Closed-form bounds for an acyclic C₁₄H₁₆ non-Kekulé diradical in the Hubbard model

The molecule is C₁₄H₁₆, with the SMILES [CH2]C=CC(=CC=C)C(=CC=C)C([CH2])=C. Its 14 carbons, numbered in that order, have one π orbital each, and the 13 bonds are 1–2–…–7, 8–9–10–11, 12–13, 4–8, 8–12 and 12–14. The Hamiltonian is H = −t Σ hᵢⱼ + U Σ nᵢ↑nᵢ↓, where hᵢⱼ = Σσ (c†ᵢσ cⱼσ + h.c.) hops along a bond. Here t = 1 and U = 3, so energies are in units of t.

We bracket E₀, the lowest energy of this finite lattice model with 14 π electrons, from the bond graph and its spectrum. Working figures are rounded, while bounds come from interval arithmetic.

Bounds are rounded outwards (lower ones down, upper ones up), and working figures to the nearest. Gaps and percentages come from the printed bounds, and a percentage after “at least” is rounded down.

The graph is bipartite, with the eight atoms 1, 3, 5, 7, 8, 10, 13 and 14 on one sublattice and six on the other, so by Lieb's theorem the ground state has spin 1. Its adjacency matrix A has two zero eigenvalues, and the others are ±x, where y = x² solves y⁶ − 13y⁵ + 63y⁴ − 144y³ + 158y² − 72y + 8 = 0. So x = 2.2521, 1.7091, 1.4142 (twice), 0.9208 and 0.3990. Dropping the repulsion gives E₀ ≥ −2Σx ≥ −16.219.

Langer and Mattis's bound splits H − 10.5 by spin, into two copies of Tσ + 0.75Σsᵢ(nᵢσ − ½), where Tσ is one spin's hopping and sᵢ = 2nᵢ,−σ − 1 = ±1 is conserved. With s the diagonal matrix of those signs, each is at least −½tr√(A² + 0.5625 − 0.75(As + sA)). Changing sign on one sublattice reverses only the last term, so by concavity it can be dropped:
E₀ ≥ 10.5 − tr√(A² + 0.5625) ≈ 10.5 − 2(2.3737 + 1.8664 + 2×1.6008 + 1.1876 + 0.8495) − 2×0.75 = −9.9576, and the certified bound is E₀ ≥ −9.958.

Counting closed walks avoids the eigenvalues. From tr A² = 26, Jensen's inequality gives E₀ ≥ 10.5 − 14√(13/7 + 0.5625) ≥ −11.278. The graph has 13 bonds, 15 two-bond paths, 17 three-bond paths and three three-armed stars, so tr A⁴ = 2×13 + 4×15 = 86 and tr A⁶ = 2×13 + 12×15 + 6×17 + 12×3 = 344. The Gauss rule with these moments of y = x² has nodes at the roots of 44y² − 215y + 129, 0.7004 and 4.1860, with weights 9.3539 and 4.6461. It can only overestimate √(y + 0.5625), whose fourth derivative is negative, so E₀ ≥ −10.137, which recovers 86% of the 1.320 that Jensen lost.

For upper bounds, let the two spins fill the negative levels of −A with opposite staggered potentials ±Δ. At Δ = 1, with ω = √(x² + Δ²), each eigenvalue ±x contributes −x²/ω to the hopping energy and Δ/ω to the total staggered moment.

x | eigenvalues | ω | x²/ω | Δ/ω
2.2521 | 2 | 2.464 | 2.058 | 0.406
1.7091 | 2 | 1.980 | 1.475 | 0.505
1.4142 | 4 | 1.732 | 1.155 | 0.577
0.9208 | 2 | 1.359 | 0.624 | 0.736
0.3990 | 2 | 1.077 | 0.148 | 0.929
0.0000 | 2 | 1.000 | 0.000 | 1.000

The hopping energy is −13.230, and the moment per atom is m = 0.6757. Each atom's double occupancy is (1 − mᵢ²)/4, and uneven moments only lower the total, so this spin-density wave's repulsion is at most 10.5(1 − m²) ≈ 5.706, and E₀ ≤ −7.523. A self-consistent unrestricted determinant reaches −7.625, with |n↑ − n↓| = 0.82 (13, 14), 0.78 (1, 7, 11), 0.65 (3, 5), 0.64 (9), 0.60 (2, 6, 10), 0.55 (8), 0.52 (4) and 0.51 (12) on the atoms in brackets.

A product of singlets puts the two-electron ground state on 2–3, 4–5, 6–7, 8–9, 10–11 and 12–14 (1.5 − √6.25 = −1.0000 each), and leaves one electron on each of atoms 1 and 13. The other seven bonds average to zero, so E₀ ≤ −6.000.

With the unrestricted determinant, −9.958 ≤ E₀ ≤ −7.625, a gap of 31% of that state's binding energy from separate atoms. A matrix-product state of bond dimension 200 reaches −8.833, so at least 51% of that gap is on the upper side. Redoing the closed-form constructions at other U gives:

U | E₀ ≥ | ≤ spin-density wave | ≤ product of singlets | gap to the best of these
0.5 | −14.813 | −14.514 | −10.593 | 2.1%
1 | −13.582 | −12.841 | −9.369 | 5.8%
2 | −11.551 | −9.801 | −7.416 | 18%
4 | −8.689 | −5.979 | −4.970 | 45%
8 | −5.566 | −3.178 | −2.832 | 75%
16 | −3.100 | −1.615 | −1.477 | 92%